Zero-point isotope shift between ⁶⁹Ga¹⁶O and ⁷¹Ga¹⁶O

The ²Σ⁺ state of ⁶⁹Ga¹⁶O, not rotating and with electron spin ignored, is modelled in cm⁻¹ on the whole line by

H = −5.194055 d²/dx² + V, V = 24630y² − 1100y³ + 1800y⁴ − 500y⁵, y = 1 − e⁻ˣ < 1.

Here x = 2(r − 1.721) for a bond length r in Å, and the reduced mass 12.98225 u gives the kinetic coefficient K = 5.194055. V was fitted to B3LYP/def2-TZVPP energies from 1.52 to 2.10 Å (rms error 10 cm⁻¹ about its unrounded minimum) and made to keep a single well outside that range; the rounded numbers define H.

For ⁷¹Ga¹⁶O (reduced mass 13.05154 u) V is the same and K = 5.16648. With E(K) the lowest eigenvalue, bound Δ = E(5.194055) − E(5.16648), and the rms spread of r in ⁶⁹Ga¹⁶O. All claims are about this model, not about experiment.

Bounds, including derived ones and any figure marked "at least", are rounded outwards (lower ones down, upper ones up). Percentages of Δ come from the printed bounds, and ⟨V⟩ is the printed upper bound less the kinetic energy.

Sturm's theorem gives V ≥ 24444y² − 0.01, a Morse curve, so at each K used below

E(K) ≥ √(24444K) − K/4 − 0.01.

This is 355.01 for ⁶⁹Ga¹⁶O and 354.07 for ⁷¹Ga¹⁶O. The state exp(−px − be⁻ˣ) has kinetic energy Kp/2. For ⁶⁹Ga¹⁶O, p = 68.46 and b = 69 give 177.79250 and ⟨V⟩ ≈ 178.80124, so E ≤ 356.59374, with energy variance 3.817. For ⁷¹Ga¹⁶O, p = 68.66 and b = 69.2 give 177.36526 and ⟨V⟩ ≈ 178.28354, so E ≤ 355.64880, with energy variance 3.787. From V ≥ 24400y², the next levels are at least 1056.3 and 1053.5. Temple's inequality subtracts 3.817/699.71 and 3.787/697.85, leaving the lower bounds 356.58827 and 355.64336.

Subtracting gives −0.7 ≤ Δ ≤ 2.6 with the Morse bound, which does not even fix the sign. But H is linear in K, so E(K) is concave, and the slope Δ/0.027575 lies between those of chords reaching a distance h further out on either side, to fictitious masses. Errors in E are then multiplied by 0.027575/h, while curvature costs more as h grows. With h = 0.8, the Morse formula gives E(5.994055) ≥ 381.26 and E(4.36648) ≥ 325.6, so

(381.26 − 356.59374)/0.8 ≤ Δ/0.027575 ≤ (355.6488 − 325.6)/0.8, or 0.85 ≤ Δ ≤ 1.04.

The table repeats this with three grades of bound on E, each also calculated at the fictitious masses. The last multiplies the trial state by a sextic in y (5 ms per mass), which gives [356.5920118, 356.5920119] and [355.6470549, 355.6470550] for the two real ones.

Δ from | Morse | Temple | Temple, 7 functions
subtraction | [−0.7, 2.6] | [0.939, 0.951] | [0.9449568, 0.9449570]
h = 3 | [0.81, 1.16] | [0.83, 1.15] | [0.83, 1.15]
h = 0.8 | [0.85, 1.04] | [0.909, 0.987] | [0.909, 0.987]
h = 0.2 | [0.71, 1.17] | [0.933, 0.957] | [0.934, 0.956]
h = 0.05 | [0.0, 1.9] | [0.938, 0.952] | [0.9414, 0.9486]
h = 0.01 | [−3.5, 5.4] | [0.927, 0.963] | [0.9432, 0.9467]

With the Morse bound, chords at h = 0.8 narrow the width from 349% of Δ to 20%. With Temple's, subtraction (1.3% of Δ) beats the best chords (1.5%, at h = 0.05). With 7 functions, subtraction (2.1×10⁻⁵% of Δ) beats the best chords (0.37%, at h = 0.01). The table's best ends give 0.9449568 ≤ Δ ≤ 0.9449570 cm⁻¹. The harmonic rule √24630·(√5.194055 − √5.16648) = 0.95070 is too high by at least 0.0057; less the Morse term 0.027575/4 it is 0.94381, too low by at least 0.0011.

The slope dE/dK is ⟨−d²/dx²⟩. Chords to K = 5.194055 ± 0.005, with 11 functions, put it between 34.2145 and 34.2311, so Heisenberg's inequality gives Var x ≥ 1/(4·34.2311). In the other direction, the sum rule Σₙ(Eₙ − E₀)|x₀ₙ|² = 5.194055 gives Var x ≤ 5.194055/(E₁ − E₀). From V ≥ 24500(y − 0.0004)² − 1, E₂ ≥ 1749, and Lehmann's method with 10 functions proves E₁ − E₀ ≥ 705.343. Dividing by the scale 2 Å⁻¹, the rms spread of r in ⁶⁹Ga¹⁶O lies in [4.272, 4.291] pm. A grid solution has 4.282 pm, with 0.80% of the sum rule beyond n = 1 (both uncertified). The harmonic value 4.2605 pm is too low by at least 0.011 pm.

Gaps and ratios use the printed bounds unless stated. Intermediate decimals and uncertified values are each rounded from full precision, but the Morse term is subtracted from the harmonic rule as printed.